The first gap of the optical lattice −2.5 cos 2x

An atom on the infinite line has H = −d²/dx² + V with V = −2.5 cos 2x, of period π, in recoil units. Bound the gap between bands 1 and 2.

Bounds are rounded outwards (lower ones down, upper ones up). Percentages, and bounds on the gap for this V, come from the printed numbers.

V is even, so by Floquet theory gap n lies between the levels aₙ and bₙ that grow out of cos nx and sin nx. Here they are a₁ and b₁, of antiperiod π. Adding the amplitudes gives V ≥ v = −2.5.

a₁ is the lowest level among cos x, cos 3x, cos 5x, …, where
V cos x = −1.25 cos x − 1.25 cos 3x
V cos 3x = −1.25 cos x − 1.25 cos 5x
V cos 5x = −1.25 cos 3x − 1.25 cos 7x
Twice the mean of f(H − E)g, for f and g up to cos 5x, is the matrix

  [−0.25 − E, −1.25, 0]
  [−1.25, 9 − E, −1.25]
  [0, −1.25, 25 − E]

At E = −0.417 its pivots in Gaussian elimination (exact in sign) are 0.167, 0.0607 and −0.319. As one is negative, min–max gives a₁ < −0.417. On the omitted waves H − E ≥ q² + v − E, where q ≥ 7 is the wave number. So the Schur complement is at least the matrix minus Σ uuᵀ/(q² + v − E), with u each wave's column of couplings. For the lower bound take E = −0.418:

omitted | u | denominator
cos 7x | (0, 0, −1.25) | 49 − 2.5 + 0.418 = 46.918

The entries that change are
(3, 3): 25.418 − 1.5625/46.918 ≈ 25.3847

The pivots become 0.168, 0.117 and 12.1. As none is negative, a₁ ≥ −0.418.

b₁ is the lowest level among sin x, sin 3x, sin 5x, …, where
V sin x = 1.25 sin x − 1.25 sin 3x
V sin 3x = −1.25 sin x − 1.25 sin 5x
V sin 5x = −1.25 sin 3x − 1.25 sin 7x
Up to sin 5x the matrix is

  [2.25 − E, −1.25, 0]
  [−1.25, 9 − E, −1.25]
  [0, −1.25, 25 − E]

At E = 2.024 its pivots are 0.226, 0.0623 and −2.11. As one is negative, b₁ < 2.024. For the lower bound take E = 2.023:

omitted | u | denominator
sin 7x | (0, 0, −1.25) | 49 − 2.5 − 2.023 = 44.477

The entries that change are
(3, 3): 22.977 − 1.5625/44.477 ≈ 22.9419

The pivots become 0.227, 0.0937 and 6.27. As none is negative, b₁ ≥ 2.023.

So 2.44 ≤ b₁ − a₁ ≤ 2.442. With other numbers of waves in each sector:

waves | a₁ | b₁ | uncertainty/gap | time
1 | [−0.48, −0.24] | [1.90, 2.26] | 25% | 2 ms
2 | [−0.4172, −0.4159] | [2.0235, 2.0260] | 0.16% | 3 ms
3 | [−0.4170148, −0.4170133] | [2.0238154, 2.0238188] | 0.00020% | 3 ms

The gap therefore lies in [2.4408287, 2.4408336].

A band's Wannier function is centred on x = 0 if its two edges have the same parity, and on π/2 otherwise (Kohn, Zak). Certified with up to 24 waves, and rounded outwards:

band | bottom | top | centre
1 | a₀ ≥ −0.682 | a₁ ≤ −0.417 | 0
2 | b₁ ≥ 2.023 | b₂ ≤ 3.871 | 0
3 | a₂ ≥ 4.549 | a₃ ≤ 9.070 | 0

Changing one amplitude:

amplitude of cos 2x | a₁ − b₁
−0.625 | [−0.625, −0.624]
−1.25 | [−1.25, −1.24]
−2.5 | [−2.45, −2.44]
−5 | [−4.58, −4.57]